Cutting planes from counting electrons and coupling spins: 6 electrons in 6 orbitals of MnN at 1.58 Å

MnN, with its nuclei 1.58 Å apart along z. We keep 6 electrons in 6 localized ROHF/def2-TZVP orbitals of the quintet, and freeze the other 26. Filled in the mean field: 1 = σ(Mn–N). Half filled: 2 = dxy(Mn), 3 = dx²−y²(Mn), 4 = πx*(Mn–N), 5 = πy*(Mn–N). Empty: 6 = σ*(Mn–N).

H = Σ h_pq E_pq + ½ Σ (pq|rs)(E_pq E_rs − δ_qr E_ps), where E_pq = a_p†a_q + b_p†b_q, and a and b annihilate up and down electrons. Our bounds are for this finite model, defined by these rounded integrals, with h_pq = h_qp, (pq|rs) = (qp|rs) = (rs|pq) and all others zero. All energies are in millihartree.
h11 = −3183, h22 = −3526, h33 = −3524, h44 = −3375, h55 = −2640, h66 = −2856, h13 = 40, h16 = −487, h36 = −9
(11|11) = 645, (11|22) = 519, (11|33) = 519, (11|44) = 529, (11|55) = 483, (11|66) = 583, (22|22) = 841, (22|33) = 804, (22|44) = 730, (22|55) = 478, (22|66) = 586, (33|33) = 839, (33|44) = 729, (33|55) = 478, (33|66) = 586, (44|44) = 744, (44|55) = 468, (44|66) = 589, (55|55) = 459, (55|66) = 483, (66|66) = 601
(12|12) = 11, (13|13) = 11, (14|14) = 11, (15|15) = 15, (16|16) = 190, (23|23) = 18, (24|24) = 30, (25|25) = 14, (26|26) = 20, (34|34) = 30, (35|35) = 13, (36|36) = 20, (45|45) = 13, (46|46) = 16, (56|56) = 15
(11|13) = 2, (11|16) = −34, (11|36) = −3, (22|13) = −13, (22|16) = 184, (22|36) = 9, (33|13) = −14, (33|16) = 184, (33|36) = 9, (44|13) = −17, (44|16) = 169, (44|36) = −4, (55|13) = 2, (55|16) = 1, (55|36) = 5, (66|13) = −2, (66|16) = 46, (66|36) = 1
(12|26) = 14, (12|45) = −5, (13|16) = −10, (13|36) = 13, (14|25) = 3, (14|34) = 6, (14|46) = 9, (15|24) = 3, (15|35) = −2, (15|56) = −5, (16|36) = 7, (24|35) = −9, (24|56) = 5, (25|34) = 9, (25|46) = 5, (26|45) = −7, (34|46) = 8, (35|56) = −3

How far can a lower bound on the energy E of the lowest quintet be raised by linear inequalities that can be derived by hand, with no new matrix conditions? The variational 2-RDM (two-electron reduced density matrix) lower bound, or bootstrap, is a semidefinite program. Its unknowns are the one- and two-body moments (expectation values), and it minimizes ⟨H⟩ under conditions that the true state meets. The moments that it finds, the minimizer, need not be those of any state. They can be taken real, and averaged over spin rotations and the changes of orbitals' signs that leave H unchanged. For an open shell, averaging over rotations makes the program smaller but the bound weaker. We start with the sum rules ⟨N⟩ = 6, ⟨E_pq N⟩ = 6⟨E_pq⟩ and ⟨S²⟩ = 6, and with ⟨O†O⟩ ≥ 0 for every O that removes two electrons (the P condition), adds two (Q) or moves one (G). At each step we try several further conditions, and keep the cheapest that gains at least half as much as the best.

For orbital 1, say, n1 = E11, m1 = 2 − n1, q1 = n1 − 1, S1 is its spin, and z1, s1 and d1 project on zero, single and double occupation. A configuration lists the number of electrons in each orbital. The upper bound comes from a truncated configuration-interaction (CI) trial state, here CI in the configurations 211110, 011112, 111111 and 012111, at −11205.535. Its main configurations, with their weights rounded down, are 211110 95.0%, 011112 3.5%, 111111 1.3%. We build several such states with the help of full CI, which is affordable here, and pick one with a small error. Full CI also guides the search, by showing how much is left to gain. Numbers are computed in floating point unless they are called proved. Proved bounds are rounded outwards. Unproved energies and gains can be off by 1 in their last digit, as we round them so that they add up. Working uses the printed numbers, an expectation value given without working uses the unrounded moments, and a 0 may be a small number rounded.

Step 1. P, Q and G give −11210.755, which leaves a gap of 5.220. We show a few of the moments, rounded, in units of 10⁻⁴. We mostly pick ones that differ a lot from the trial state's, or that a test below depends on.
moment | meaning | trial state | minimizer
d6 | σ*(Mn–N) doubly occupied | 359 | 499
s5 | πy*(Mn–N) singly occupied | 10000 | 9720
z1 | σ(Mn–N) empty | 361 | 484
S1·S5 | spin correlation of σ(Mn–N) and πy*(Mn–N) | 16 | 164
S5·S6 | spin correlation of πy*(Mn–N) and σ*(Mn–N) | 33 | 159
E61 | an electron from σ(Mn–N) to σ*(Mn–N) | 350 | 246
E61² | a pair from σ(Mn–N) to σ*(Mn–N) | −3695 | −3958
Against the trial state, the minimizer changes the terms of H that move no electrons by +10.83. Among the others, it saves most on moving an electron from σ(Mn–N) to σ*(Mn–N) (−8.79), then a pair from σ(Mn–N) to σ*(Mn–N) (−5.00).

To find the numbered tests, we scan thousands of simple inequalities at the minimizer, and pick a few that it breaks, favouring short ones with a large estimated gain. For contrast, we sometimes add one that it meets.

(1) An odd number of electrons in πy*(Mn–N) leaves a net spin. With Y = q5 and T = 2 S1 − S5, Y + 2Tz is odd, so its square is at least 1, and averaging over rotations gives 3Y² + 4T² ≥ 3.
⟨Y²⟩ = ⟨1 − s5⟩ = 10000 − 9720 = 280
⟨T²⟩ = ⟨3 s1 + ¾ s5 − 4 S1·S5⟩ = 3(33) + ¾(9720) − 4(164) = 6733
⟨3Y² + 4T² − 3⟩ = 3(280) + 4(6733) − 30000 = −2228, which is impossible. The trial state gives 1361. Mixing in 2228/3589 ≈ 62% of the trial state would repair it, so alone it can close at most that much of the gap.

(2) While σ*(Mn–N) holds one electron, the other orbitals have spin 3/2 or 5/2, to make 2 in all. Then S6·S = ½(S² + S6² − (S − S6)²) is 3/2 or −1. So S6·S ≤ (3/2) s6.
⟨S6·S⟩ = ⟨¾ s6 + S1·S6 + S2·S6 + S3·S6 + S4·S6 + S5·S6⟩ = ¾(21) + (−4) + 44 + 84 + 72 + 159 ≈ 371
⟨(3/2) s6 − S6·S⟩ = (3/2)(21) − 371 = −339.5, which is impossible. The trial state gives 34.

(3) The spin of πy*(Mn–N) can couple to σ(Mn–N) only while that holds one electron, and S1·S5 is −¾ in a singlet and ¼ in a triplet. So S1·S5 ≤ ¼ s1.
⟨¼ s1 − S1·S5⟩ = ¼(33) − 164 ≈ −156, which is impossible. The trial state gives 17.9.

A condition's cost is its number of Lagrange multipliers: one for an equation or inequality, and r(r + 1)/2 for each spin block with r rows, which makes 2034 for P, Q and G. Its gain is the rise in the bound when we add it and solve again.
condition | cost | gain
(1) alone | 1 | 0.214
(2) alone | 1 | 0.365
(3) alone | 1 | 0.251
(1), (2) and (3) | 3 | 0.887
(2) for every choice of orbitals | 6 | 1.197
(1) for every choice of orbitals | 30 | 0.615
(3) for every choice of orbitals | 30 | 1.116
We keep (1), (2) and (3), and the gap falls to 4.333.

Step 2.
moment | meaning | trial state | minimizer
s5 | πy*(Mn–N) singly occupied | 10000 | 9809
m1q5 | holes in σ(Mn–N) times excess electrons in πy*(Mn–N) | 0 | 281
q5n6 | excess electrons in πy*(Mn–N) times electrons in σ*(Mn–N) | 0 | 297
S1·S4 | spin correlation of σ(Mn–N) and πx*(Mn–N) | −30 | 107
E61 | an electron from σ(Mn–N) to σ*(Mn–N) | 350 | 224

(4) An odd number of electrons in σ(Mn–N) leaves a net spin. With Y = m1 − 2 q5 − 1 and T = S1 − 2 S6, Y + 2Tz is odd, so 3Y² + 4T² ≥ 3.
⟨Y²⟩ = ⟨5 − m1 + 4 q5 + 2 z1 − 4 s5 − 4 m1q5⟩ = 50000 − 973 + 4(−50) + 2(448) − 4(9809) − 4(281) = 9363
⟨T²⟩ = ⟨¾ s1 + 3 s6 − 4 S1·S6⟩ = ¾(78) + 3(19) − 4(3) = 103.5
⟨3Y² + 4T² − 3⟩ = 3(9363) + 4(103.5) − 30000 = −1497, which is impossible. The trial state gives 1257. So alone it can close at most 1497/2754 ≈ 54% of the gap.

(5) The spin of πx*(Mn–N) can couple to σ(Mn–N) only while that holds one electron. So S1·S4 ≤ ¼ s1.
⟨¼ s1 − S1·S4⟩ = ¼(78) − 107 = −87.5, which is impossible. The trial state gives 64. So alone it can close at most 87.5/151.5 ≈ 58% of the gap.

(6) An orbital that is empty or doubly occupied acts as a spin ½ (Anderson's pseudospin), which adding a pair flips. W = ¼[(n5 − 1)(n6 − 1) − (E56² + E65²)] is a product of the pseudospins of πy*(Mn–N) and σ*(Mn–N). It is ¼ or −¾ if neither is singly occupied, and otherwise 0. So W ≤ ¼(1 − s5).
⟨¼(1 − s5) − W⟩ = ⟨¼ + ¼ q5 − ¼ s5 − ¼ q5n6 + ½ E65²⟩ = 2500 + ¼(−50) − ¼(9809) − ¼(297) + ½(−109) = −93.5, which is impossible. The trial state gives 0.

A triangle inequality says that the probabilities of an occupation pattern on three spin orbitals and of its opposite have a nonnegative sum.
condition | cost | gain
(4) alone | 1 | 0.066
(5) alone | 1 | 0.111
(6) alone | 1 | 0.170
(5) for every choice of orbitals | 30 | 0.292
(6) for every choice of orbitals | 30 | 0.260
(4) for every choice of orbitals | 120 | 0.079
all triangle inequalities | 440 | 0.374
We keep (5) for every choice of orbitals, and the gap falls to 4.041.

Step 3.
moment | meaning | trial state | minimizer
s5 | πy*(Mn–N) singly occupied | 10000 | 9866
z1 | σ(Mn–N) empty | 361 | 425
m1n6 | holes in σ(Mn–N) times electrons in σ*(Mn–N) | 1575 | 1904
m1q4 | holes in σ(Mn–N) times excess electrons in πx*(Mn–N) | 0 | −159
E61 | an electron from σ(Mn–N) to σ*(Mn–N) | 350 | 296

(7) While σ(Mn–N) holds one electron, the other orbitals have spin 3/2 or 5/2, to make 2 in all. Then S1·S = ½(S² + S1² − (S − S1)²) is 3/2 or −1. So S1·S ≤ (3/2) s1.
⟨S1·S⟩ = ⟨¾ s1 + S1·S2 + S1·S3 + S1·S4 + S1·S5 + S1·S6⟩ = ¾(133) + 33 + 33 + 33 + 33 + 8 ≈ 240
⟨(3/2) s1 − S1·S⟩ = (3/2)(133) − 240 = −40.5, which is impossible. The trial state gives 184. So alone it can close at most 40.5/224.5 ≈ 18% of the gap.

(8) W = ¼[(n1 − 1)(n4 − 1) − (E14² + E41²)] is a product of the pseudospins of σ(Mn–N) and πx*(Mn–N). It is ¼ or −¾ if neither is singly occupied, and otherwise 0. So W ≤ ¼(1 − s4).
⟨¼(1 − s4) − W⟩ = ⟨¼ − ¼ q4 − ¼ s4 + ¼ m1q4 + ½ E41²⟩ = 2500 − ¼(−11) − ¼(9942) + ¼(−159) + ½(−20) = −32.5, which is impossible. The trial state gives 0.

(9) X = q2 + n6 − m1, the electrons in σ(Mn–N), dxy(Mn) and σ*(Mn–N) less 3, takes integer values, so X² ≥ X.
⟨X⟩ = ⟨q2 + n6 − m1⟩ = 15 + 1006 − 983 = 38
⟨X²⟩ = ⟨1 + m1 + n6 + 2 z1 − s2 + 2 d6 − 2 m1q2 − 2 m1n6 + 2 q2n6⟩ = 10000 + 983 + 1006 + 2(425) − 9985 + 2(487) − 2(−99) − 2(1904) + 2(−106) = 6
⟨½X(X − 1)⟩ = ½(6) − ½(38) = −16, which is impossible. The trial state gives 1.9.

(10) The spin of σ*(Mn–N) can't pair fully with πx*(Mn–N) and πy*(Mn–N) at once. They have spin j ≤ 1, and its product with a spin ½ is at least −(j + 1)/2. So S6·(S4 + S5) ≥ −s6.
⟨s6 + S4·S6 + S5·S6⟩ = 31 + (−8) + 8 = 31, so it holds. The trial state gives 180.

condition | cost | gain
(7) alone | 1 | 0.078
(8) alone | 1 | 0.039
(9) alone | 1 | 0.041
(7) for every choice of orbitals | 6 | 0.136
(9) for every choice of orbitals | 20 | 0.054
(8) for every choice of orbitals | 30 | 0.287
(6) for every choice of orbitals | 30 | 0.287
(10) for every choice of orbitals | 60 | 0.000
all triangle inequalities | 440 | 0.391
We keep (8) for every choice of orbitals, and the gap falls to 3.754.

Step 4.
moment | meaning | trial state | minimizer
s5 | πy*(Mn–N) singly occupied | 10000 | 9876
m1n6 | holes in σ(Mn–N) times electrons in σ*(Mn–N) | 1575 | 1890
q5n6 | excess electrons in πy*(Mn–N) times electrons in σ*(Mn–N) | 0 | 194
S1·S2 | spin correlation of σ(Mn–N) and dxy(Mn) | −48 | 34
E61 | an electron from σ(Mn–N) to σ*(Mn–N) | 350 | 314
Against the trial state, the minimizer changes the terms of H that move no electrons by +7.90. Among the others, it saves most on moving an electron from σ(Mn–N) to σ*(Mn–N) (−6.28), then a pair from σ(Mn–N) to σ*(Mn–N) (−3.63).

(11) W = ¼[(n5 − 1)(n6 − 1) + (E56² + E65²)] is a product of the pseudospins of πy*(Mn–N) and σ*(Mn–N). It is ¼ or −¾ if neither is singly occupied, and otherwise 0. So W ≤ ¼(1 − s5).
⟨¼(1 − s5) − W⟩ = ⟨¼ + ¼ q5 − ¼ s5 − ¼ q5n6 − ½ E65²⟩ = 2500 + ¼(−20) − ¼(9876) − ¼(194) − ½(45) = −45, which is impossible. The trial state gives 0.

(12) X = n6 − m1, the electrons in σ(Mn–N) and σ*(Mn–N) less 2, takes integer values, so X² ≥ X.
⟨X⟩ = ⟨n6 − m1⟩ = 998 − 979 = 19
⟨X²⟩ = ⟨m1 + n6 + 2 z1 + 2 d6 − 2 m1n6⟩ = 979 + 998 + 2(421) + 2(482) − 2(1890) = 3
⟨½X(X − 1)⟩ = ½(3) − ½(19) = −8, which is impossible. The trial state gives 1.9. So alone it can close at most 8/9.9 ≈ 81% of the gap.

(13) While πy*(Mn–N) holds one electron, the other orbitals have spin 3/2 or 5/2, to make 2 in all. Then S5·S = ½(S² + S5² − (S − S5)²) is 3/2 or −1. So S5·S ≤ (3/2) s5.
⟨S5·S⟩ = ⟨¾ s5 + S1·S5 + S2·S5 + S3·S5 + S4·S5 + S5·S6⟩ = ¾(9876) + 34 + 2469 + 2469 + 2467 + 9 = 14855
⟨(3/2) s5 − S5·S⟩ = (3/2)(9876) − 14855 = −41, which is impossible. The trial state gives 10.3. So alone it can close at most 41/51.3 ≈ 80% of the gap.

condition | cost | gain
(11) alone | 1 | 0.043
(12) alone | 1 | 0.038
(13) alone | 1 | 0.034
(13) for every choice of orbitals | 6 | 0.145
(12) for every choice of orbitals | 15 | 0.038
(11) for every choice of orbitals | 30 | 0.112
(6) for every choice of orbitals | 30 | 0.000
all triangle inequalities | 440 | 0.277
The last addition has cut the gain of (6) for every choice of orbitals from 0.287 to 0.000. We keep (13) for every choice of orbitals, and the gap falls to 3.609.

Step 5.
moment | meaning | trial state | minimizer
s5 | πy*(Mn–N) singly occupied | 10000 | 9894
q2n6 | excess electrons in dxy(Mn) times electrons in σ*(Mn–N) | 0 | −81
S1·S3 | spin correlation of σ(Mn–N) and dx²−y²(Mn) | −45 | 24
E61 | an electron from σ(Mn–N) to σ*(Mn–N) | 350 | 323
E62² | a pair from dxy(Mn) to σ*(Mn–N) | 0 | −62

(14) W = ¼[(n2 − 1)(n6 − 1) + (E26² + E62²)] is a product of the pseudospins of dxy(Mn) and σ*(Mn–N). It is ¼ or −¾ if neither is singly occupied, and otherwise 0. So W ≥ −¾(1 − s2).
⟨¾(1 − s2) + W⟩ = ⟨¾ − ¼ q2 − ¾ s2 + ¼ q2n6 + ½ E62²⟩ = 7500 − ¼(16) − ¾(9974) + ¼(−81) + ½(−62) ≈ −36, which is impossible. The trial state gives 0.

condition | cost | gain
(14) alone | 1 | 0.051
(14) for every choice of orbitals | 30 | 0.088
(11) for every choice of orbitals | 30 | 0.129
all triangle inequalities | 440 | 0.250
We keep (11) for every choice of orbitals, and the gap falls to 3.480.

Erdahl's T1 condition is ⟨O†O + OO†⟩ ≥ 0 for any sum O of products of three annihilators. The three-body terms cancel. T2 is like T1, but for products of a creator followed by two annihilators. T2′ extends T2 by letting each of its two squares add its own single annihilators, on any of the same orbitals, to O.
These five additions cost 99, and close 33% of the gap. Leaving out each addition in turn would lose 0.000, 0.059, 0.323, 0.162 and 0.129. So (1), (2) and (3) could now be dropped. For comparison, P, Q and G would leave 0.283 with all of T1 at a cost of 2695, or 0.081 with all of T2′ at a cost of 30201. On top of all of T2′, our inequalities would add next to nothing.

For the member of the multiplet with Sz = S, which S₊ annihilates, instead of the average over rotations, P, Q and G alone would cost 5772 and leave an energy gap of 0.078.

For the conditions that we kept, the Lagrange multipliers write H as a constant plus terms with nonnegative expectation values (a sum-of-squares certificate, too long to print). Rounding them and the trial state, checking in exact arithmetic and rounding the result outwards proves −11209.016 ≤ E ≤ −11205.535.
Evaluating the certificate in the trial state shows where the remaining gap is, rounded so as to add up: 0.087 in P, 0.119 in Q, 2.437 in G, 0.066 in (1), (2) and (3), 0.142 in (5) for every choice of orbitals, 0.006 in (8) for every choice of orbitals, 0.620 in (13) for every choice of orbitals and 0.003 in (11) for every choice of orbitals. Full CI gives −11205.613, so 0.078 of the gap is the trial state's own error.